Ground-state phase diagram of the 3-state Potts model on the centred rectangular lattice

The infinite centred rectangular lattice consists of the integer points (x, y) with x + y even, with metric R² = x² + 2y². Each site has one of 3 colours s, and H = Σ J δ(sᵢ, sⱼ), counting each pair once, with couplings labelled by symmetry class.

class | R² | example | pairs per site
1 | 3 | (0,0) to (1,1) | 2
3 | 8 | (0,0) to (0,2) | 1
4 | 11 | (0,0) to (3,1) | 2

Bound the ground-state energy per site, E₀, for all real J₁, J₃ and J₄.

With spatial averages P = ⟨δ(sᵢ, sⱼ)⟩, the energy per site is E = 2J₁P₁ + J₃P₃ + 2J₄P₄. An inequality that holds in every state of a small cluster can be averaged over all the cluster's symmetry images. That makes it a linear constraint on these moments in any configuration, periodic or not. Below, a, b, c, … are the values on a cluster's sites, in order, and brackets give the classes of their pairs.

On the triangle a (0,0), b (1,1), c (0,2) [ab, bc in class 1; ac in 3], weights 1, −1, 1 give ⟨Σ N²⟩ = 3 − 4P₁ + 2P₃ ≥ 1, or L₁ = 1 − 2P₁ + P₃ ≥ 0. Here N is the total weight of the sites of one colour, and 3 integers with a given sum have the least Σ N² when as equal as possible.
On the triangle a (0,0), b (3,1), c (0,2) [ac in 3; ab, bc in 4], weights 1, −1, 1 give ⟨Σ N²⟩ = 3 + 2P₃ − 4P₄ ≥ 1, or L₂ = 1 + P₃ − 2P₄ ≥ 0.
On the parallelogram a (2,0), b (1,1), c (0,0), d (−1,1) [ab, bc, cd in 1; da in 4], one of a = b, b = c, c = d, d ≠ a must fail. Their failure rates obey 3(1 − P₁) + (P₄) ≥ 1, or L₃ = 2 − 3P₁ + P₄ ≥ 0.
On a (1,−1), b (−2,0), c (0,0), d (2,0), e (1,1), with [ab] for δ(a, b), add these lines, whose means follow the arrows:
  2([ac] + [ce]) + [ad] + [de] → 6P₁
  2[ae] → 2P₃
  −([ab] + [be]) → −2P₄
  [cd] − [bc] → 0, in a further class 2, with R² = 4
Over 3⁵ states the least sum is 0, so L₄ = 3P₁ + P₃ − P₄ ≥ 0.
On the sites of L₄, add:
  −([ad] + [de]) − 2([ac] + [ce]) → −6P₁
  [ae] → P₃
  2([ab] + [be]) → 4P₄
  2[cd] − 2[bc] → 0, in class 2
Over 3⁵ states the least sum is −3, so L₅ = 3 − 6P₁ + P₃ + 4P₄ ≥ 0.

These, with the obvious P₁ ≥ 0, P₃ ≥ 0, 1 − P₃ ≥ 0 and P₄ ≥ 0, enclose a polytope with 9 vertices. As E is linear, its least value at a vertex bounds E₀ from below.

vertex | k with Lₖ = 0 | P₁ | P₃ | P₄ | E
I | 1, 2, 3 | 1 | 1 | 1 | 2J₁ + J₃ + 2J₄
II | 1, 2 | 1/2 | 0 | 1/2 | J₁ + J₄
III | – | 0 | 1 | 0 | J₃
IV | 1, 5 | 1/2 | 0 | 0 | J₁
V | 2, 4 | 0 | 1 | 1 | J₃ + 2J₄
VI | 4 | 0 | 0 | 0 | 0
VII | 1, 3, 5 | 3/4 | 1/2 | 1/4 | (3J₁ + J₃ + J₄)/2
VIII | 3, 5 | 2/3 | 1 | 0 | (4J₁ + 3J₃)/3
IX | 2, 4 | 1/6 | 0 | 1/2 | (J₁ + 3J₄)/3

Periodic structures realize these:
I: colour 1 everywhere.
II: colour 1 where x − y ≡ 0 mod 4; otherwise colour 2 (2-site cell).
III: colour 1 where x ≡ 0 mod 2; otherwise colour 2 (2-site cell).
IV: colour 1 where x − y ≡ 0 mod 3; colour 2 for 1; otherwise colour 3 (3-site cell).
V: colour 1 where x ≡ 0 mod 3; colour 2 for 2; otherwise colour 3 (3-site cell).
VI: colour 1 where y ≡ 0 mod 3; colour 2 for 2; otherwise colour 3 (3-site cell).
VII: colour 1 where x − y ≡ 0, 2 mod 8; otherwise colour 2 (4-site cell).
VIII: colour 1 where x ≡ 0, 1, 2 mod 6; otherwise colour 2 (6-site cell).
IX: colour 1 where x + 3y ≡ 0, 1, 2 mod 9; colour 2 for 6, 7, 8; otherwise colour 3 (9-site cell).

As all 9 are realized, the bound is always exact. A realized vertex is a ground state wherever no adjacent vertex (in brackets) is lower, for example:
III: J₄ ≥ 0 (V), J₃ ≤ 0 (VI), J₁ ≥ 0 (VIII).
IV: J₄ ≥ 0 (II), J₁ ≤ 0 (VI), J₁ + J₃ + J₄ ≥ 0 (VII), J₁ + 3J₃ ≥ 0 (VIII).
V: J₁ ≥ 0 (I), J₄ ≤ 0 (III), J₃ + 2J₄ ≤ 0 (VI), J₁ ≥ 3J₃ + 3J₄ (IX).
VI: J₃ ≥ 0 (III), J₁ ≥ 0 (IV), J₃ + 2J₄ ≥ 0 (V), J₁ + 3J₄ ≥ 0 (IX).
VII: J₁ + J₃ + 3J₄ ≥ 0 (I), J₁ + J₃ + J₄ ≤ 0 (IV), 3J₃ ≥ J₁ + 3J₄ (VIII).
VIII: J₁ + 3J₄ ≥ 0 (I), J₁ ≤ 0 (III), J₁ + 3J₃ ≤ 0 (IV), J₁ + 3J₄ ≥ 3J₃ (VII).
IX: J₁ ≥ 0 (II), 3J₃ + 3J₄ ≥ J₁ (V), J₁ + 3J₄ ≤ 0 (VI).

The last table starts from the box in which each moment has its own range, and admits the Lₖ by cluster size. It counts the region's vertices and those that a structure realizes. The searches whose results were kept took 0.1 s, with candidate clusters and inequalities already listed.

inequalities | vertices | realized | relative volume
none | 8 | 4 | 1.89
up to 3 sites | 8 | 6 | 1.11
up to 4 sites | 9 | 7 | 1.04
up to 5 sites | 9 | 9 | 1.00